Proving the ground-state spin of a square pyramid as a site energy varies

The five sites have one orbital each, and the eight bonds are 1–2–3–4–5, 1–4, 1–5, 2–5 and 3–5. The Hamiltonian is H = −Σ tᵢⱼhᵢⱼ + U Σ nᵢ↑nᵢ↓, where hᵢⱼ = Σσ (c†ᵢσ cⱼσ + h.c.) hops along a bond. The hopping tᵢⱼ is 0.5 on 1–2, 1–4, 2–3 and 3–4, and 1 on the other bonds, with U = 6.

Let H(λ) be this Hamiltonian with the energy of sites 1 and 2 raised by λ. E(S) is the finite model's lowest energy with four electrons and total spin S. Which spin is lowest at each point of 1.5 ≤ λ ≤ 6?

Lower bounds are rounded down, intervals where the spin is proved are rounded inwards, and those that contain a crossing outwards. Percentages come from the printed intervals.

Values on a grid prove nothing in between, but each E is a minimum of functions linear in λ, and so is concave. It therefore lies above the chord through any two lower bounds, between their points, and below the straight line ⟨H(λ)⟩ of any one trial state, whose slope is that state's occupation of the shifted sites. The lower bounds below come from verified Cholesky factorizations (the numbers of multiplets are 50 for S = 0 and 45 for S = 1; 0.1 s in all), and the lines from the lowest state at each point, rounded upwards.

λ | E(0) ≥ | line above E(0) | E(1) ≥ | line above E(1) | other spins ≥
1.5 | −1.2450 | −3.1409 + 1.2641λ | −1.1916 | −3.0023 + 1.2072λ | 0.8486
2 | −0.6423 | −2.9441 + 1.151λ | −0.6116 | −2.8446 + 1.1166λ | 1.3819
2.5 | −0.0903 | −2.7397 + 1.0598λ | −0.0725 | −2.6765 + 1.0417λ | 1.9037
3 | 0.4200 | −2.5296 + 0.9833λ | 0.4312 | −2.489 + 0.9735λ | 2.4188
3.5 | 0.8940 | −2.3026 + 0.9134λ | 0.9009 | −2.2671 + 0.9052λ | 2.9299
4 | 1.3334 | −2.0427 + 0.8441λ | 1.3355 | −1.9931 + 0.8322λ | 3.4384
4.2 | 1.4994 | −1.9257 + 0.8156λ | 1.4989 | −1.8653 + 0.8011λ | 3.6412
4.5 | 1.7374 | −1.7333 + 0.7713λ | 1.7319 | −1.6515 + 0.7519λ | 3.9451
5 | 2.1038 | −1.362 + 0.6932λ | 2.0862 | −1.2358 + 0.6645λ | 4.4504
6 | 2.7137 | −0.4397 + 0.5256λ | 2.6595 | −0.2396 + 0.4833λ | 5.4586

The lines above E(1) from λ = 4.5 and 5 meet at λ ≈ 4.7563, at a height of 1.9248. The nearest rival chord, under E(0), is at 1.9252 there and clears both ends too, so S = 1 on that whole interval. Between λ = 3.5 and 4, the chord under E(1) minus the line −2.3026 + 0.9134λ above E(0) goes from 0.0066 to −0.0155, which gives S = 0 from 3.5 up to 3.64. Between λ = 6 and 5, the chord under E(0) minus the line −0.2396 + 0.4833λ above E(1) goes from 0.0535 to −0.0731, which gives S = 1 from 6 down to 5.58. The points were chosen one at a time, each near the middle of a long stretch that was still open. Using every interval's chords and the lines from its two ends, they decide this much:

point added | proved | share of the range left open
1.5 and 6 | S = 0 on (1.5, 1.63); S = 1 on (5.87, 6) | 94%
4 | S = 0 on (1.5, 1.7) and (3.99, 4); S = 1 on (5.75, 6) | 90%
3 | S = 0 on (1.5, 1.79), (2.89, 3.13) and (3.98, 4); S = 1 on (5.75, 6) | 82%
5 | S = 0 on (1.5, 1.79), (2.89, 3.13) and (3.98, 4.01); S = 1 on (4.84, 5.31) and (5.58, 6) | 68%
2.5 | S = 0 on (1.5, 1.86), (2.21, 3.13) and (3.98, 4.01); S = 1 on (4.84, 5.31) and (5.58, 6) | 51%
3.5 | S = 0 on (1.5, 1.86), (2.21, 3.64) and (3.93, 4.01); S = 1 on (4.84, 5.31) and (5.58, 6) | 39%
4.5 | S = 0 on (1.5, 1.86), (2.21, 3.64) and (3.93, 4.03); S = 1 on (4.41, 5.31) and (5.58, 6) | 29%
4.2 | S = 0 on (1.5, 1.86), (2.21, 3.64) and (3.93, 4.06); S = 1 on (4.2, 4.21), (4.38, 5.31) and (5.58, 6) | 27%
2 | S = 0 on (1.5, 3.64) and (3.93, 4.06); S = 1 on (4.2, 4.21), (4.38, 5.31) and (5.58, 6) | 19%

The singlet and the triplet cross somewhere in 4.06 ≤ λ ≤ 4.20. At λ = 4.2 their lines' slopes are 0.8156 and 0.8011, so raising λ favours the triplet.